The three lowest ³D levels of He, with the nucleus screened at κ = 0.002

Two electrons move in continuous space around a fixed nucleus of charge 2. In atomic units,
H = p₁²/2 + p₂²/2 − 2exp(−0.002r₁)/r₁ − 2exp(−0.002r₂)/r₂ + 1/r₁₂.
The ³D sector has L = 2, even parity and antisymmetry in the positions of 1 and 2. Its continuum starts at E∞, the screened 1s energy of He⁺. Enclose its lowest levels E₁ ≤ E₂ ≤ E₃, relative to the binding energies Bₖ = E∞ − Eₖ, taking the bound on E₄ from a homotopy.

Bounds and the final ranges are rounded outwards (lower ends down, upper ends up), but Ritz values along the path to the nearest. Gaps, shortfalls and margins come from the printed numbers, unless stated otherwise.

The start. Dropping 1/r₁₂ leaves H(0), two electrons in −2exp(−0.002r)/r. Counting nodes in interval arithmetic gives −1.996002999 ≤ E∞ ≤ −1.996002997. Every other orbital lies above −0.50, and twice that exceeds E∞, so below E∞ one electron stays in 1s. Screening raises a level by between 0 and 0.004:
orbital | Coulomb | screened ≥ | Coulomb + 0.004
3d | −0.222222 | −0.218244 | −0.218222
4d | −0.125000 | −0.121042 | −0.121000
5d | −0.080000 | −0.076069 | −0.076000
6d | −0.055556 | −0.051656 | −0.051556
7d | −0.040816 | −0.036955 | −0.036816
8d | −0.031250 | −0.027431 | −0.027250
9d | −0.024691 | −0.020919 | −0.020691
10d | −0.020000 | −0.016280 | −0.016000
11d | −0.016529 | −0.012866 | −0.012529
12d | −0.013889 | −0.010287 | −0.009889
13d | −0.011834 | −0.008296 | −0.007834
Adding E∞, the lowest ³D levels of H(0) are at least −2.21425 (1s3d), −2.11705 (1s4d), −2.07208 (1s5d), −2.04766 (1s6d), −2.03296 (1s7d), −2.02344 (1s8d), −2.01693 (1s9d), −2.01229 (1s10d), −2.00887 (1s11d), −2.00629 (1s12d) and −2.00430 (1s13d).

The homotopy. H(t) = H(0) + t/r₁₂ increases with t, so a lower bound on a level holds for all later t. Each step picks a t at which level j is still under the known bound ρ on level j + 1, and bounds level j by Temple's inequality, Eⱼ ≥ ⟨H⟩ − σ²/(ρ − ⟨H⟩), for a function of 183 terms with variance σ². It starts from H(0)'s level 11, and rounds each bound down:
t | known | ⟨H(t)⟩ | σ² | new
0.145 | E₁₁ ≥ −2.0043 | −2.004378 | 2.50e-9 | E₁₀ ≥ −2.00442
0.285 | E₁₀ ≥ −2.00442 | −2.004549 | 9.21e-9 | E₉ ≥ −2.00463
0.425 | E₉ ≥ −2.00463 | −2.004762 | 1.93e-8 | E₈ ≥ −2.00491
0.56 | E₈ ≥ −2.00491 | −2.005121 | 3.17e-8 | E₇ ≥ −2.00528
0.7 | E₇ ≥ −2.00528 | −2.005488 | 4.55e-8 | E₆ ≥ −2.00571
0.84 | E₆ ≥ −2.00571 | −2.005978 | 5.89e-8 | E₅ ≥ −2.0062
0.985 | E₅ ≥ −2.0062 | −2.006519 | 6.93e-8 | E₄ ≥ −2.00674
So the index falls from 11 to 4, and that level's Ritz value at t = 1 is −2.00610.

The lowest Ritz values along the path, in the homotopy's space of 183 terms:
t | E₁ | E₂ | E₃ | E₄ | E₅
0 | −2.21425 | −2.11704 | −2.07207 | −2.04766 | −2.03296
0.25 | −2.16228 | −2.08781 | −2.05336 | −2.03467 | −2.02342
0.5 | −2.11718 | −2.06244 | −2.03713 | −2.02341 | −2.01516
0.75 | −2.07897 | −2.04096 | −2.02339 | −2.01388 | −2.00818
1 | −2.04768 | −2.02337 | −2.01216 | −2.00610 | −2.00248

Temple and Lehmann. Take the bound on E₄ as ρ = −2.00674. No level lies between E₃ and ρ, so (H − E₃)(H + 2.00674) ≥ 0. Any ψ with ⟨H⟩ < −2.00674 and variance σ² then gives E₃ ≥ ⟨H⟩ − σ²/(−2.00674 − ⟨H⟩). Temple's bound uses the third Rayleigh–Ritz function, and Lehmann's the function that maximizes the right-hand side, among
ψ = [w₂²P(Ω) + w₁w₂P(Ω − 2) + w₁²P(Ω − 4)] exp(−2r₁ − 0.2r₂) + [w₂²P(Ω − 2) + w₁w₂P(Ω − 3)] exp(−2r₁ − 2r₂) − (1 ↔ 2),
where wⱼ = xⱼ + iyⱼ, and each P(n) is any polynomial of degree n in r₁, r₂, r₁₂ (absent for n < 0). The table gives the Ritz upper bound, that function's variance, the two lower bounds, and the gap from Lehmann to Ritz.
Ω | terms | Ritz | σ² | Temple | Lehmann | gap/B₃ | seconds
1 | 4 | −0.030 | 1.34 | – | – | – | 0.04
2 | 12 | −2.0121 | 3.38e-5 | −2.0185 | −2.0168 | 0.29 | 0.2
3 | 28 | −2.0121 | 2.42e-5 | −2.0167 | −2.0140 | 0.12 | 0.3
4 | 57 | −2.01215 | 1.17e-5 | −2.0144 | −2.01288 | 0.045 | 0.8
5 | 103 | −2.01215 | 3.90e-6 | −2.01288 | −2.01248 | 0.020 | 2
6 | 171 | −2.012158 | 9.59e-7 | −2.01234 | −2.012251 | 0.0058 | 5
Up to Ω = 1 the Ritz value exceeds −2.00674, so no lower bound is given. Interval arithmetic certifies −2.012251 ≤ E₃ ≤ −2.012158, and the upper bound gives the scale B₃ ≈ 0.01616.

A certificate of 10 terms:
ψ = (1 − 0.07r₂ + 0.0043r₁₂ − 0.0042r₂² − 0.00046r₂r₁₂ + 0.00022r₂³ + 0.000011r₂²r₁₂) w₂² exp(−2r₁ − 0.2r₂) + (−0.007 + 0.00047r₁₂) w₁w₂ exp(−2r₁ − 0.2r₂) + (r₁₂) w₂² exp(−2r₁ − 2r₂) − (1 ↔ 2)
has ⟨H⟩ ≈ −2.01181 and σ² ≈ 1.09e-5. Subtracting 1.09e-5/0.00507 gives E₃ ≥ −2.0140, which is 0.11 B₃ short of the upper bound. Refitting without each term in turn, with unrounded coefficients, multiplies the shortfall by 1.4, 1.1, 1.1, 1.1, 1.1, 1.9, 1.1, 1.0, 1.0, 1.1.

Uncertified moments of three trial functions for E₃, where a cusp is the mean logarithmic slope of ψ at contact:
function | Ritz, Ω = 2 | Lehmann, Ω = 2 | Ritz, Ω = 6
⟨r₁⟩ = ⟨r₂⟩ | 17.62 | 18.36 | 17.66
⟨r₁₂⟩ | 34.50 | 35.98 | 34.57
⟨1/r₁₂⟩ | 0.04003 | 0.03367 | 0.03992
cusp in r₁ (Kato's value: −2) | −2.000 | −2.000 | −2.000

Level 2. The lower bound on E₃, rounded down, now serves as ρ = −2.0123, with
ψ = [w₂²P(Ω) + w₁w₂P(Ω − 2) + w₁²P(Ω − 4)] exp(−2r₁ − 0.33r₂) + [w₂²P(Ω − 2) + w₁w₂P(Ω − 3)] exp(−2r₁ − 2r₂) − (1 ↔ 2).
Ω | terms | Ritz | σ² | Temple | Lehmann | gap/B₂ | seconds
1 | 4 | −2.0165 | 6.60e-4 | −2.18 | −2.049 | 1.2 | 0.05
2 | 12 | −2.0226 | 1.11e-4 | −2.034 | −2.0292 | 0.24 | 0.2
3 | 28 | −2.0232 | 3.28e-5 | −2.0263 | −2.0246 | 0.051 | 0.3
4 | 57 | −2.023369 | 5.29e-6 | −2.02385 | −2.02361 | 0.0088 | 1
5 | 103 | −2.023374 | 7.42e-7 | −2.023442 | −2.023407 | 0.0012 | 2
6 | 171 | −2.0233744 | 6.83e-8 | −2.0233806 | −2.0233778 | 1.2e-4 | 5
So −2.0233778 ≤ E₂ ≤ −2.0233744, and the upper bound gives the scale B₂ ≈ 0.02737.

A certificate of 9 terms:
ψ = (1 + 0.011r₁₂ − 0.011r₁r₂ + 0.011r₁r₁₂ − 0.00041r₁₂² − 0.00064r₂³ + 0.00044r₁r₂² − 0.00044r₁r₁₂²) w₂² exp(−2r₁ − 0.33r₂) + (0.7r₁₂) w₂² exp(−2r₁ − 2r₂) − (1 ↔ 2)
has ⟨H⟩ ≈ −2.02321 and σ² ≈ 2.42e-5. Subtracting 2.42e-5/0.01091 gives E₂ ≥ −2.0255, which is 0.078 B₂ short of the upper bound. Refitted without each term in turn, the shortfall grows by factors of 7.7, 1.3, 1.4, 1.4, 1.3, 12, 1.3, 1.3, 1.3.

Where the slack in E₂ is. By quadrature, each range of the larger distance holds these shares of the Ritz function's probability and variance:
max(r₁, r₂) | probability at Ω = 5 | σ² at Ω = 2 | σ² at Ω = 5
below 0.2 | < 0.1% | < 0.1% | 0.1%
0.2 to 2 | < 0.1% | 34.1% | 51.6%
2 to 20 | 39.8% | 57.2% | 37.0%
20 to 50 | 60.2% | 8.7% | 11.0%
above 50 | < 0.1% | < 0.1% | 0.3%

Level 1. The lower bound on E₂, rounded down, now serves as ρ = −2.0234, with
ψ = [w₂²P(Ω) + w₁w₂P(Ω − 2) + w₁²P(Ω − 4)] exp(−2r₁ − 0.56r₂) + [w₂²P(Ω − 2) + w₁w₂P(Ω − 3)] exp(−2r₁ − 2r₂) − (1 ↔ 2).
Ω | terms | Ritz | σ² | Temple | Lehmann | gap/B₁ | seconds
0 | 1 | −2.022 | 0.00404 | – | – | – | 0.03
1 | 4 | −2.0428 | 7.91e-4 | −2.084 | −2.068 | 0.49 | 0.04
2 | 12 | −2.0467 | 2.93e-4 | −2.060 | −2.0493 | 0.050 | 0.2
3 | 28 | −2.04755 | 7.14e-5 | −2.0506 | −2.04787 | 0.0062 | 0.4
4 | 57 | −2.047666 | 1.2232e-5 | −2.04818 | −2.047700 | 6.6e-4 | 1
5 | 103 | −2.0476796 | 1.46e-6 | −2.047740 | −2.0476825 | 5.6e-5 | 3
6 | 171 | −2.04768078 | 1.47e-7 | −2.0476869 | −2.04768102 | 4.6e-6 | 6
Up to Ω = 0 the Ritz value exceeds −2.0234, so no lower bound is given. At Ω = 2, by the unrounded values, Lehmann gives up about 6.4e-4 in ⟨H⟩ to cut σ² from 2.93e-4 to 7.08e-5. So −2.04768102 ≤ E₁ ≤ −2.04768078, and the upper bound gives the scale B₁ ≈ 0.05168.

A certificate of 8 terms:
ψ = (1 + 0.25r₂ + 0.13r₁₂ − 0.034r₁r₂ + 0.034r₁r₁₂ − 0.013r₁₂² + 0.0062r₂³ + 0.00046r₁₂³) w₂² exp(−2r₁ − 0.56r₂) − (1 ↔ 2)
has ⟨H⟩ ≈ −2.047277 and σ² ≈ 2.30e-5. Subtracting 2.30e-5/0.023877 gives E₁ ≥ −2.04825, which is 0.011 B₁ short of the upper bound. Refitted without each term in turn, the shortfall grows by factors of 9.7, 5.3, 2.9, 3.4, 3.4, 1.9, 31, 1.5.

What mattered for E₁. With the space at Ω = 5 restricted in one way at a time, the unrounded bounds lie this far from the unrounded Ritz value at Ω = 6, in units of B₁:
restriction | terms | Ritz above | Lehmann below
full space | 103 | 2.3e-5 | 3.2e-5
without exp(−2r₁ − 2r₂) | 80 | 8.0e-5 | 3.7e-4
no r₁₂ in P | 46 | 7.4e-4 | 0.041
even powers of r₁₂ in P | 65 | 5.1e-5 | 0.0066
P linear in r₁₂ | 75 | 2.6e-5 | 7.7e-4
P quadratic in r₁₂ | 91 | 2.3e-5 | 6.2e-5
only the factor w₂² | 76 | 2.8e-5 | 6.4e-4

What the starting level buys:
start at t = 0 | steps in t | E₄ ≥ | margin over E₃'s upper bound, in B₃
E₄ ≥ −2.04766 | none | −2.04766 | too low
E₅ ≥ −2.03296 | 0.28 | −2.03345 | too low
E₆ ≥ −2.02344 | 0.245, 0.485 | −2.02445 | too low
E₇ ≥ −2.01693 | 0.215, 0.425, 0.635 | −2.01837 | too low
E₈ ≥ −2.01229 | 0.195, 0.38, 0.565, 0.755 | −2.01409 | too low
E₉ ≥ −2.00887 | 0.175, 0.345, 0.51, 0.68, 0.85 | −2.01092 | 0.077
E₁₀ ≥ −2.00629 | 0.16, 0.315, 0.465, 0.615, 0.77, 0.925 | −2.00854 | 0.22
E₁₁ ≥ −2.0043 | 0.145, 0.285, 0.425, 0.56, 0.7, 0.84, 0.985 | −2.00674 | 0.34

What follows. One unit of energy is about 27.211 eV, and the approximate values come from the lower ends. The last 2 columns show how far each lower bound falls short of the best upper one, divided by that level's scale.
k | Bₖ | ≈ Bₖ in eV | H(0) | Lehmann
1 | 0.05167778 to 0.05167803 | 1.41 | 3.2 | 4.6e-6
2 | 0.0273714 to 0.0273749 | 0.745 | 3.4 | 1.2e-4
3 | 0.016155 to 0.016249 | 0.440 | 3.7 | 0.0058
The fourth ³D level is bound by at most 0.011.